Casimir bounds for V₆Cr₄ as a 10-site fragment of the simple cubic lattice

Sites 1, 3, 5, 7, 8, 10 are V⁴⁺ (s = 1/2); sites 2, 4, 6, 9 are Cr³⁺ (s = 3/2). H = Σ J Sᵢ·Sⱼ over 14 bonds (model values, cm⁻¹):
J = 200 on 7–8
J = 100 on 1–3, 1–5, 3–7, 5–7, 8–10
J = 10 on 1–2, 3–4, 4–8, 5–6, 6–8, 8–9
J = 4 on 2–4, 2–6
Bound E₀, the lowest of its 16,384 energies, by splitting H into solvable pieces.

Bounds are rounded outwards (lower ones down, upper ones up). Gaps, the slack and its shares come from the printed numbers.

If H is a sum of pieces, E₀ is at least the sum of their lowest eigenvalues. S(A) sums the spins on the sites A, so S(A)² = Σ s(s+1) + 2Σ Sᵢ·Sⱼ. Two such spins of sizes a and b, coupled to c (written a ⊗ b → c), have S(A)·S(B) = [c(c+1) − a(a+1) − b(b+1)]/2. Images are under (3 5)(4 6).

Minimizing each bond, E₀ ≥ −6×10×(1/2)×(3/2 + 1) − 5×100×(1/2)×(1/2 + 1) − 2×4×(3/2)×(3/2 + 1) − 200×(1/2)×(1/2 + 1) = −630. That would need S₂·S(1,4,6) = −1.25 − 2×3.75 = −8.75, below its minimum −6.75.

A star is a site with some of its neighbours. A linear program shares the couplings among stars:
  10 S₈·S(4,6,7,9,10) ≥ −10×(1/2)×(11/2 + 1) = −32.5
  6 S₁·S(2,3,5) ≥ −6×(1/2)×(5/2 + 1) = −10.5
  4 S₂·S(1,4,6) ≥ −4×(3/2)×(7/2 + 1) = −27
  100 S₇·S(3,5,8) ≥ −100×(1/2)×(3/2 + 1) = −125
  84 S₁·S(3,5) ≥ −84×(1/2)×(1 + 1) = −84
  10 S₃·S(1,4) ≥ −10×(1/2)×(2 + 1) = −15; likewise S₅·S(1,6)
  90 S₈·S(7,10) ≥ −90×(1/2)×(1 + 1) = −90
Pairs in several pieces get their full J: 6 + 4 = 10 on 1–2; 84 + 10 + 6 = 100 on 1–3; 100 + 90 + 10 = 200 on 7–8; 90 + 10 = 100 on 8–10 (and pairs equivalent by symmetry). So E₀ ≥ −32.5 − 10.5 − 27 − 125 − 84 − 2×15 − 90 = −399. Bicliques such as S(1,4)·S(2,3) gain nothing.

Any state's mean energy bounds E₀ from above. A collinear state with 2, 3, 5, 8 down satisfies every bond and gives −50 − 5×25 − 2×9 − 6×7.5 = −238. In a coupled state Sᵢ acts as gᵢS(A) (projection theorem), with g = 1 at first. Joining A to B adds the energy K times the product S(A)·S(B), where K = Σ J gᵢgⱼ over the bonds between them:
  Align S(2,9) to 3: g = 1/2.
  Align S(3,5) to 1: g = 1/2.
  Align S(4,6) to 3: g = 1/2.
  Align S(7,10) to 1: g = 1/2.
  S(7,10) with S₈, 1 ⊗ 1/2 → 1/2: product (0.75 − 2 − 0.75)/2 = −1, K = 200×(1/2) + 100×(1/2) = 150, energy −150; g scales by (2 − 1)/0.75 = 4/3 and −1/3.
  S(3,5) with S(7,8,10), 1 ⊗ 1/2 → 1/2: product (0.75 − 2 − 0.75)/2 = −1, K = 2×100×(1/2)×(2/3) = 200/3, energy −200/3; g scales by (2 − 1)/0.75 = 4/3 and −1/3.
  S₁ with S(3,5,7,8,10), 1/2 ⊗ 1/2 → 0: product (0 − 0.75 − 0.75)/2 = −0.75, K = 2×100×(2/3) = 400/3, energy −100.
  S(2,9) with S(4,6), 3 ⊗ 3 → 0: product (0 − 12 − 12)/2 = −12, K = 2×4×(1/2)×(1/2) = 2, energy −24.
So E₀ ≤ −150 − 200/3 − 100 − 24 = −1022/3, with S = 0.

method | certified E₀ | relative gap to −359.48
14 bonds | ≥ −630.00 | 75%
+ 54 stars | ≥ −399.00 | 11%
+ 6 bicliques | ≥ −399.00 | 11%
+ mixtures of S(A)², S(B)², S(A)·S(B) (0.5 s) | ≥ −399.00 | 11%
SDP, ⟨O†O⟩ ≥ 0 for O linear in the spins (31 moments, <0.1 s) | ≥ −655.63 | 82%
SDP, O quadratic (473 moments, 0.2 s) | ≥ −361.05 | 0.44%
collinear | ≤ −238.00 | 34%
coupled | ≤ −340.66 | 5.2%
diagonalization (blocks ≤ 564, 0.2 s) | −359.49 to −359.48 | 0

Uncertified ⟨Sᵢ·Sⱼ⟩, averaged over images, in the ground state (coupled state in brackets): −0.47 (0.00) on 1–2, −0.48 (−0.50) on 1–3, −2.94 (−3.00) on 2–4, −0.56 (0.00) on 3–4, −0.36 (−0.33) on 3–7, −0.47 (0.00) on 4–8, −0.47 (−0.50) on 7–8, −0.40 (0.00) on 8–9, −0.47 (−0.50) on 8–10. The last split's slack, −359.48 + 399 = 39.52, divides among its pieces by how far their means in that state (from unrounded correlations) exceed their minima:
piece | mean | minimum | share with images
10 S₈·S(4,6,7,9,10) | −22.7 | −32.5 | 25%
10 S₃·S(1,4) | −10.4 | −15 | 23%
100 S₇·S(3,5,8) | −117.9 | −125 | 18%
90 S₈·S(7,10) | −83.9 | −90 | 15%
84 S₁·S(3,5) | −80.2 | −84 | 10%
6 S₁·S(2,3,5) | −8.6 | −10.5 | 5%
4 S₂·S(1,4,6) | −25.4 | −27 | 4%

Diagonalization finds S = 3 for the ground state, not the coupled state's 0. It puts other total spins, led by 2, above −356.25, so at least 3.23 cm⁻¹ higher.